A Schur complement for the Bose–Hubbard model on a ring of seven sites

The bonds ⟨ij⟩ are 1–2, 1–7, 2–3, 3–4, 4–5, 5–6, 6–7. N bosons have H = −Σ t(bᵢ†bⱼ + bⱼ†bᵢ) + Σ U nᵢ(nᵢ − 1)/2. Enclose the lowest eigenvalue E₀ for
  (a) N = 3; t = 1; U = 4
  (b) N = 3; t = 1; U = 12
  (c) N = 3; t = 1; U = 20

Bounds, including intermediate ones, are rounded outwards (lower ones down, upper ones up). Percentages come from the rounded numbers as printed.

(a) Use the symmetric wavefunction ψ of the N positions, labelled by the sites' occupations. A hop from a site with n bosons then carries a factor n. No off-diagonal element is positive, so by Perron–Frobenius some ground state is nonnegative and has every symmetry. Up to the site permutations (1 2 3 4 5 6 7) and (1 2)(3 7)(4 6), the amplitudes (with their weights) are ψ₁ on 3000000 (7), ψ₂ on 2100000 (42), ψ₃ on 2010000 (42), ψ₄ on 2001000 (42), ψ₅ on 1110000 (42), ψ₆ on 1101000 (84), ψ₇ on 1100100 (42), ψ₈ on 1010100 (42). The weight w counts the configurations that share an amplitude, times N!/Π nᵢ!. H is symmetric for the squared norm Σ wψ², and ⟨H⟩ = Σ wψ(Hψ)/Σ wψ². On the amplitudes, H acts as
  (Hψ)₁ = 12ψ₁ − 6ψ₂
  (Hψ)₂ = −ψ₁ + 2ψ₂ − ψ₃ − 2ψ₅
  (Hψ)₃ = −ψ₂ + 4ψ₃ − ψ₄ − 2ψ₅ − 2ψ₆
  (Hψ)₄ = −ψ₃ + 3ψ₄ − 2ψ₆ − 2ψ₇
  (Hψ)₅ = −2ψ₂ − 2ψ₃ − 2ψ₆
  (Hψ)₆ = −ψ₃ − ψ₄ − ψ₅ − ψ₆ − ψ₇ − ψ₈
  (Hψ)₇ = −2ψ₄ − 2ψ₆ − 2ψ₈
  (Hψ)₈ = −2ψ₆ − 2ψ₇ − 2ψ₈

Single out ψ₈, which has the lowest diagonal entry. Call its index a, and write Hₐₖ for the coefficient of ψₖ in (Hψ)ₐ. The block Q of the other amplitudes has no positive off-diagonal element. So for any positive vector u, it exceeds the diagonal matrix of the ratios dₖ = (Qu)ₖ/uₖ by a sum of squares. Eliminating those amplitudes then proves H ≥ E, if E is below every dₖ and Σₖ HₐₖHₖₐ/(dₖ − E) ≤ Hₐₐ − E. With u = (2, 3, 4, 5, 6, 8, 9) the ratios are 3, −4, −5, −23/5, −5, −4, −26/9, and E = −5.27 passes:
  2/(−4 + 5.27) + 4/(−26/9 + 5.27) ≤ 3.2547 ≤ −2 + 5.27 = 3.27.

For an upper bound, ψ = (1, 2, 4, 5, 6, 9, 10, 12) has Hψ = (0, −13, −21, −27, −30, −46, −52, −62) and ⟨H⟩ = (−1092 − 3528 − 5670 − 7560 − 34776 − 21840 − 31248)/(7 + 168 + 672 + 1050 + 1512 + 6804 + 4200 + 6048) ≤ −5.1666. Second-order perturbation theory, Hₐₐ − Σₖ HₐₖHₖₐ/(Hₖₖ − Hₐₐ), gives −2 − 2 − 2 = −6, provably too low.

Hence −5.27 ≤ E₀ ≤ −5.1666, a gap of 2.0% of the trial energy's depth below the best unsymmetrized configuration (at 0). Numerically (uncertified) E₀ ≈ −5.1695, so the lower bound has 97% of the slack.

(b) Now
  (Hψ)₁ = 36ψ₁ − 6ψ₂
  (Hψ)₂ = −ψ₁ + 10ψ₂ − ψ₃ − 2ψ₅
  (Hψ)₃ = −ψ₂ + 12ψ₃ − ψ₄ − 2ψ₅ − 2ψ₆
  (Hψ)₄ = −ψ₃ + 11ψ₄ − 2ψ₆ − 2ψ₇
  (Hψ)₅ = −2ψ₂ − 2ψ₃ − 2ψ₆
  (Hψ)₆ = −ψ₃ − ψ₄ − ψ₅ − ψ₆ − ψ₇ − ψ₈
  (Hψ)₇ = −2ψ₄ − 2ψ₆ − 2ψ₈
  (Hψ)₈ = −2ψ₆ − 2ψ₇ − 2ψ₈

Single out ψ₈. With u = (1, 1, 2, 2, 4, 6, 7) the ratios are 30, −1, 1/2, −3, −9/2, −7/2, −16/7, and E = −4.93 passes:
  2/(−7/2 + 4.93) + 4/(−16/7 + 4.93) ≤ 2.9113 ≤ −2 + 4.93 = 2.93.

With u = (1, 2, 4, 5, 10, 17, 20) the ratios are 24, −5/2, −13/4, −23/5, −23/5, −56/17, −11/5, and E = −4.83 passes:
  2/(−56/17 + 4.83) + 4/(−11/5 + 4.83) ≤ 2.8231 ≤ −2 + 4.83 = 2.83.

For an upper bound, ψ = (0, 1, 2, 3, 5, 9, 11, 14) has Hψ = (−6, −2, −8, −9, −24, −44, −52, −68) and ⟨H⟩ = (−84 − 672 − 1134 − 5040 − 33264 − 24024 − 39984)/(42 + 168 + 378 + 1050 + 6804 + 5082 + 8232) = −2481/518 ≤ −4.7895. Second-order perturbation theory gives −2 − 2 − 2 = −6, provably too low.

Hence −4.83 ≤ E₀ ≤ −4.7895, a gap of 0.85% of the trial energy's depth below the best unsymmetrized configuration (at 0). Numerically E₀ ≈ −4.7960, so the lower bound has 84% of the slack.

(c) Now
  (Hψ)₁ = 60ψ₁ − 6ψ₂
  (Hψ)₂ = −ψ₁ + 18ψ₂ − ψ₃ − 2ψ₅
  (Hψ)₃ = −ψ₂ + 20ψ₃ − ψ₄ − 2ψ₅ − 2ψ₆
  (Hψ)₄ = −ψ₃ + 19ψ₄ − 2ψ₆ − 2ψ₇
  (Hψ)₅ = −2ψ₂ − 2ψ₃ − 2ψ₆
  (Hψ)₆ = −ψ₃ − ψ₄ − ψ₅ − ψ₆ − ψ₇ − ψ₈
  (Hψ)₇ = −2ψ₄ − 2ψ₆ − 2ψ₈
  (Hψ)₈ = −2ψ₆ − 2ψ₇ − 2ψ₈

Single out ψ₈. With u = (1, 1, 1, 1, 3, 5, 6) the ratios are 54, 10, 2, −4, −14/3, −16/5, −2, and E = −4.75 passes:
  2/(−16/5 + 4.75) + 4/(−2 + 4.75) ≤ 2.7449 ≤ −2 + 4.75 = 2.75.

For an upper bound, ψ = (0, 1, 2, 3, 7, 14, 17, 23) has Hψ = (−6, 2, −6, −7, −34, −66, −80, −108) and ⟨H⟩ = (84 − 504 − 882 − 9996 − 77616 − 57120 − 104328)/(42 + 168 + 378 + 2058 + 16464 + 12138 + 22218) = −5961/1273 ≤ −4.6826. Second-order perturbation theory gives −2 − 2 − 2 = −6, provably too low.

Hence −4.75 ≤ E₀ ≤ −4.6826, a gap of 1.4% of the trial energy's depth below the best unsymmetrized configuration (at 0). Numerically E₀ ≈ −4.6864, so the lower bound has 94% of the slack.